Spectral gap of a quantum graph with twelve vertices and 14 wires

The wires are AC, AD, CH, DG, HL of length 1; AB, BE, BG, CI, DE, EF, FH, FJ, GK of length 2. The Hamiltonian is −d²/dx², with ψ continuous and outgoing slopes that add up to zero at each vertex, so λ₁ = 0. Bound the gap λ₂. Which wire's length matters most?

Bounds are rounded outwards (lower ones down, upper ones up). Percentages and ratios come from the printed bounds.

Cutting CI, FJ, GK or HL disconnects the graph, so rearrangement compares it only with an interval of the same length 23 (Nicaise): λ₂ ≥ π²/529 ≥ 0.0186.

From above, take ψ linear on each wire, with A = 2, B = 5, C = −3, D = 5, E = 1, F = −8, G = 8, H = −6, I = −4, J = −11, K = 11, L = −7.

wire | ℓ | ∫ψ′² | ∫ψ | ∫ψ²
AB | 2 | 9/2 | 7 | 26
AC | 1 | 25 | −1/2 | 7/3
AD | 1 | 9 | 7/2 | 13
BE | 2 | 8 | 6 | 62/3
BG | 2 | 9/2 | 13 | 86
CH | 1 | 9 | −9/2 | 21
CI | 2 | 1/2 | −7 | 74/3
DE | 2 | 8 | 6 | 62/3
DG | 1 | 9 | 13/2 | 43
EF | 2 | 81/2 | −7 | 38
FH | 2 | 2 | −14 | 296/3
FJ | 2 | 9/2 | −19 | 182
GK | 2 | 9/2 | 19 | 182
HL | 1 | 1 | −13/2 | 127/3
all | 23 | 130 | 5/2 | 2401/3

With its mean removed, λ₂ ≤ 130/(2401/3 − (5/2)²/23) = 35880/220817 ≤ 0.1625.

On all such functions, ∫ψ′² − 0.15∫ψ² has the diagonal (2.3, 1.2, 2.3, 2.3, 1.2, 1.2, 1.75, 2.3, 0.4, 0.4, 0.4, 0.95) and the off-diagonals −1.025 for ℓ = 1 and −0.55 for ℓ = 2. Of its pivots 2.30, 1.07, 1.79, 1.64, 0.598, 0.695, −1.29, 2.21, 0.307, 0.195, 0.210, 0.144, one is negative, so these functions' gap exceeds 0.15. The rest of a general ψ vanishes at the vertices, adds its energy without a cross term, and costs at least π²/4. By Cauchy–Schwarz, 1/λ₂ ≤ 1/0.15 + 4/π², so λ₂ ≥ 0.1414. Dividing the wires into equal elements, the same two arguments give:

length | nodes | lower | upper | width/upper | time
1 | 21 | 0.1538 | 0.1563 | 1.6% | 1 ms
1/2 | 44 | 0.15414 | 0.15475 | 0.39% | 2 ms
1/4 | 90 | 0.15422 | 0.15438 | 0.10% | 7 ms
1/8 | 182 | 0.154245 | 0.154284 | 0.025% | 20 ms

On a wire of length ℓ, a solution of energy k² is fixed by its end values, which allows an exact count. The number of levels below k² is Σ⌊kℓ/π⌋ plus the number of negative Gaussian pivots of the vertex matrix with diagonal Σ cot kℓ and off-diagonals −1/sin kℓ.

Here every kℓ is below π, so only the pivots count.

k | pivots, A to L | count
0.39274 | 5.83, 2.66, 4.50, 4.12, 1.39, 1.56, −5.01, 5.27, 0.710, 0.424, 0.417, 0.00034 | 1
0.39275 | 5.83, 2.66, 4.50, 4.12, 1.39, 1.56, −5.02, 5.27, 0.710, 0.424, 0.417, −2.6×10⁻⁵ | 2

The count alone gives 0.1542447 ≤ λ₂ ≤ 0.1542526, and its lower bound is 8.3 times the first one. The elements' best lower bound is sharper, so in all 0.154245 ≤ λ₂ ≤ 0.1542526.

Shortening a wire cannot lower λ₂. Here each in turn loses a length of 1/2.

wire | trial ψ at its vertices | new λ₂ ≥ | new λ₂ ≤ | change of midpoint
EF | 1, −8 | 0.16792 | 0.16793 | +8.9%
AC | 2, −3 | 0.16817 | 0.16818 | +9.0%
BE | 5, 1 | 0.15797 | 0.15799 | +2.4%
DE | 5, 1 | 0.15734 | 0.15735 | +2.0%
AB | 2, 5 | 0.15699 | 0.15700 | +1.8%
AD | 2, 5 | 0.15970 | 0.15971 | +3.5%
BG | 5, 8 | 0.15997 | 0.15998 | +3.7%
CH | −3, −6 | 0.16274 | 0.16275 | +5.5%
DG | 5, 8 | 0.16475 | 0.16476 | +6.8%
FJ | −8, −11 | 0.16350 | 0.16351 | +6.0%
GK | 8, 11 | 0.16424 | 0.16425 | +6.5%
FH | −8, −6 | 0.15983 | 0.15984 | +3.6%
CI | −3, −4 | 0.15548 | 0.15549 | +0.80%
HL | −6, −7 | 0.15804 | 0.15805 | +2.5%

Among these, the largest rise is 9.0%, for AC.